Three electrons on a sphere around a monopole

Three electrons move on a continuous sphere of radius R = 5 bohr, pierced evenly by three flux quanta (all Landau levels, no Zeeman term). In units of R and ħ²/mR², and with kinetic momenta π, H = Σ½πᵢ² + ΣV over three pairs, with V = 5/r along the chord r. E is the lowest level with S = 3/2, L = 3/2.

Bounds are rounded outwards (lower ones down, upper ones up). Gaps come from the printed numbers.

Shells l = 3/2, 5/2, 7/2, 9/2, … have energies 0.75, 3.25, 6.75, 11.25, … This symmetry first occurs in the configuration (3/2)³, and has 1, 1, 2, 1, 1, 3, 2, … multiplets at kinetic energies 2.25, 4.75, 7.25, 8.25, 9.75, 10.75, 13.25, … So r ≤ 2 gives E ≥ 2.25 + 3 × 2.5 = 9.75.

In Legendre polynomials 1/r = ΣPₖ and r = 4/3 − (4/5)P₁ − (4/21)P₂ − (4/45)P₃ − … By exchange symmetry and angular momentum J, that state and the first of some other symmetries have these numbers of pairs.
pair | J | ⟨1/r⟩ = ⟨P₀⟩ + ⟨P₁⟩ + … | ⟨r⟩ | S = 3/2, L = 3/2 | S = 1/2, L = 3/2 | S = 1/2, L = 1/2 | S = 1/2, L = 5/2
(3/2)², antisymmetric | 0 | 1 − 3/5 + 1/5 − 1/35 = 4/7 | 16/9 | 1/2 | 5/4 | 0 | 0
(3/2)², antisymmetric | 2 | 1 − 3/25 − 3/25 − 1/175 = 132/175 | 2288/1575 | 5/2 | 1/4 | 3/2 | 3/2
(3/2)², symmetric | 1 | 1 − 11/25 + 1/25 + 3/175 = 108/175 | 176/105 | 0 | 9/20 | 3/2 | 7/10
(3/2)², symmetric | 3 | 1 + 9/25 + 1/25 + 1/1225 = 1716/1225 | 2288/2205 | 0 | 21/20 | 0 | 4/5
For S = 3/2, L = 3/2, first order is 2.25 + 5 × (0.28571 + 1.88571), so E ≤ 13.108. Bazley's V ≥ Π(ΠV⁻¹Π)⁻¹Π, with Π projecting on this configuration, puts 1/⟨r⟩ for ⟨1/r⟩, giving 2.25 + 5 × (0.28125 + 1.72094) ≈ 12.261, but the untouched levels start at 4.75, so only that much is proved.

Projecting V + c on all products under a kinetic cut leaves the others above cut − 3c. For example 1/(V + 11.9) ≈ 0.0617 − 0.0127P₁ − 0.00842P₂ − 0.00603P₃ − … Against Rayleigh–Ritz there, relative to the Coulomb shift 10.3:
cut | multiplets | c | lower | upper | gap | time
7.25 | 2 | 0 | 7.250 | 12.775 | 54% | 9 ms
9.75 | 5 | 0 | 9.750 | 12.604 | 28% | 30 ms
14.25 | 11 | 0.5 | 12.511 | 12.538 | 0.26% | 50 ms
21.25 | 23 | 2.9 | 12.5206 | 12.5275 | 0.067% | 80 ms
31.25 | 47 | 6.2 | 12.5229 | 12.5257 | 0.027% | 0.30 s
48.25 | 98 | 11.9 | 12.5239 | 12.5251 | 0.012% | 7.1 s (with set-up for all rows)
At the last cut c = 0 would give 12.5231. Altogether 12.5239 ≤ E ≤ 12.5251. In the trial state's main configurations, the projected (and trial) state has weight 0.896 (0.895) in (3/2)³, 0.073 (0.073) in (3/2)²(5/2), 0.022 (0.022) in (3/2)(5/2)², 0.004 (0.004) in (3/2)(5/2)(7/2) and 0.003 (0.003) in (3/2)²(7/2), and its pairs average P₁ ≈ −0.311 (−0.311), P₂ ≈ −0.063 (−0.063) and P₃ ≈ 0.031 (0.031).

The same method encloses those other symmetries' lowest levels.
symmetry | first in | first order | lowest level | against E
S = 1/2, L = 3/2 | (3/2)³ | 2.25 + 5 × (0.71429 + 0.18857 + 0.27771 + 1.47086) ≈ 15.507 | [13.030, 13.041] | 0.5049 to 0.5171 above
S = 1/2, L = 1/2 | (3/2)³ | 2.25 + 5 × (1.13143 + 0.92571) ≈ 12.536 | [12.1971, 12.2000] | 0.3239 to 0.3280 below
S = 1/2, L = 5/2 | (3/2)³ | 2.25 + 5 × (1.13143 + 0.43200 + 1.12065) ≈ 15.670 | [13.2637, 13.2709] | 0.7386 to 0.7470 above